Density-matrix conditions for a C₁₂H₁₂ hydrocarbon with one square in the Hubbard model

The molecule is C₁₂H₁₂, with the SMILES C=CC=C1C(=C)C(=CC=C)C1=C. Its 12 carbons, numbered in that order, have one π orbital each, and the 12 bonds are 1–2–3–4–5–6, 7–8–9–10, 11–12, 4–11, 5–7 and 7–11. The Hamiltonian is H = −t Σ hᵢⱼ + U Σ nᵢ↑nᵢ↓, where hᵢⱼ = Σσ (c†ᵢσ cⱼσ + h.c.) hops along a bond. Here t = 1 and U = 3, so energies are in units of t.

We bound E₀, the lowest energy of this finite lattice model with 12 π electrons and any spin, by minimizing ⟨H⟩ under conditions that every two-electron density matrix obeys. The dual solutions are verified in interval arithmetic.

Bounds are rounded outwards (lower ones down, upper ones up, after a tiny safety margin that can shift even round values). Gaps, gains and their percentages come from the printed numbers.

The Hückel levels are ±2.458, ±1.618, ±1.368, ±1, ±0.618 and ±0.297, so 12 free electrons close a shell below a gap of 0.594. The best determinant found, which breaks spin symmetry with |n↑ − n↓| up to 0.79, gives E₀ ≤ −6.829 and a Lanczos vector of spin 0 over 853,776 determinants gives E₀ ≤ −8.049, a correlation energy of 1.220.

Averaged over spin rotations and the four permutations of the atoms that preserve H, the one- and two-electron density matrices have 1710 distinct entries, which fix ⟨H⟩ and are tied by ⟨Σnᵢ⟩ = 12 and ⟨c†c(Σnᵢ − 12)⟩ = 0. Condition D asks for ⟨A†A⟩ ≥ 0 for every combination A of products cc, which gives blocks of 78 singlet and 66 triplet pairs. Alone, it lets all 66 electron pairs take the ground state of two electrons with the one-body terms divided by 11. That energy is at least −0.3900 for a singlet and −0.3706 for a triplet, so E₀ ≥ 66×(−0.3900) = −25.7400. This puts 10.42 electrons in one orbital.

Q does the same for c†c†, and G for c†c less a constant, with 144 charge and 144 spin operators. T1 and T2 ask for ⟨A†A + AA†⟩ ≥ 0 with A made of ccc or of c†cc, in which three-electron terms cancel. Here their terms lie on at most two atoms or on one of the 16 connected triples. Symmetry splits the blocks further.

conditions | largest block | seconds | E₀ ≥ | gap/correlation energy
DQ | 34 | 4.3 | −10.852 | 230%
DG | 56 | 12 | −8.434 | 32%
DQG | 56 | 16 | −8.377 | 27%
DQG + T1 | 60 | 17 | −8.278 | 19%
DQG + T2 terms within a bond | 56 | 14 | −8.377 | 27%
DQG + T2 terms on any two atoms | 156 | 22 | −8.212 | 13%
DQG + T1 + T2 | 186 | 32 | −8.161 | 9.2%

The optima found violate the missing conditions by these lowest eigenvalues, for A with a unit vector of coefficients over distinct products of spin orbitals.

optimum | Q (singlet, triplet) | G (charge, spin) | T1 (spin ½, 3/2) | T2 (spin ½, 3/2)
D | −4.6, −4.6 | −13, −52 | −4.3, −3.4 | −30, −29
DQ | imposed | −0.71, −0.71 | −0.11, −0.056 | −0.70, −0.61
DG | −0.062, −0.011 | imposed | −0.028, −0.0078 | −0.046, −0.021
DQG | imposed | imposed | −0.017, −0.0076 | −0.041, −0.018
DQG + T1 | imposed | imposed | imposed | −0.039, −0.017

A most violated T2 operator at the DQG optimum has 0.2%, 93.0% and 6.8% of its weight on one, two and three atoms. Of the 0.216 that T1 and T2 gain together, T1 alone brings 46% and T2 within bonds 0%. Taking one block out of DQG lowers its unrounded bound by 0.275 for G's spin block, 0.116 for G's charge block, 0.047 for D's singlets and 0.047 for Q's singlets, and by under 0.001 for D's triplets or Q's triplets. Some of the uncertified optimal moments compare with the symmetry-averaged trial state's as follows.

moment | DQ | DQG | all five | trial state
⟨n₁↑n₁↓⟩ | 0.057 | 0.091 | 0.097 | 0.100
⟨n₂↑n₂↓⟩ | 0.059 | 0.125 | 0.130 | 0.131
⟨n₃↑n₃↓⟩ | 0.062 | 0.116 | 0.127 | 0.132
⟨n₄↑n₄↓⟩ | 0.065 | 0.127 | 0.138 | 0.145
⟨n₅↑n₅↓⟩ | 0.064 | 0.131 | 0.141 | 0.145
⟨h₁₂⟩ | 1.578 | 1.368 | 1.402 | 1.438
⟨h₂₃⟩ | 0.787 | 0.921 | 0.879 | 0.835
⟨h₃₄⟩ | 1.396 | 1.191 | 1.243 | 1.292
⟨h₄₅⟩ | 0.620 | 0.722 | 0.701 | 0.666
⟨h₅₆⟩ | 1.526 | 1.300 | 1.343 | 1.388
⟨S₁·S₂⟩ | −1.228 | −0.468 | −0.465 | −0.483
⟨S₂·S₃⟩ | −0.362 | −0.220 | −0.192 | −0.164
⟨S₃·S₄⟩ | −0.956 | −0.337 | −0.353 | −0.371
⟨S₄·S₅⟩ | −0.211 | −0.124 | −0.118 | −0.099
natural occupation 5 | 1.877 | 1.727 | 1.733 | 1.748
natural occupation 6 | 1.872 | 1.533 | 1.567 | 1.628
natural occupation 7 | 0.128 | 0.467 | 0.433 | 0.372
natural occupation 8 | 0.123 | 0.273 | 0.267 | 0.252

As U varies, the first three rungs give these lower bounds.

U | best determinant | trial spin | E₀ ≤ | DQ | DG | DQG | last gap/correlation energy
−4 | −29.452 | 0 | −30.730 | −264.001 | −31.283 | −31.190 | 36%
1 | −11.718 | 0 | −11.984 | −12.810 | −12.041 | −12.030 | 17%
2 | −8.880 | 0 | −9.774 | −11.684 | −9.984 | −9.947 | 19%
4 | −5.452 | 0 | −6.730 | −10.190 | −7.253 | −7.190 | 36%
8 | −2.924 | 0 | −3.875 | −8.398 | −4.552 | −4.503 | 66%
16 | −1.490 | 0 | −2.027 | −6.446 | −2.554 | −2.535 | 95%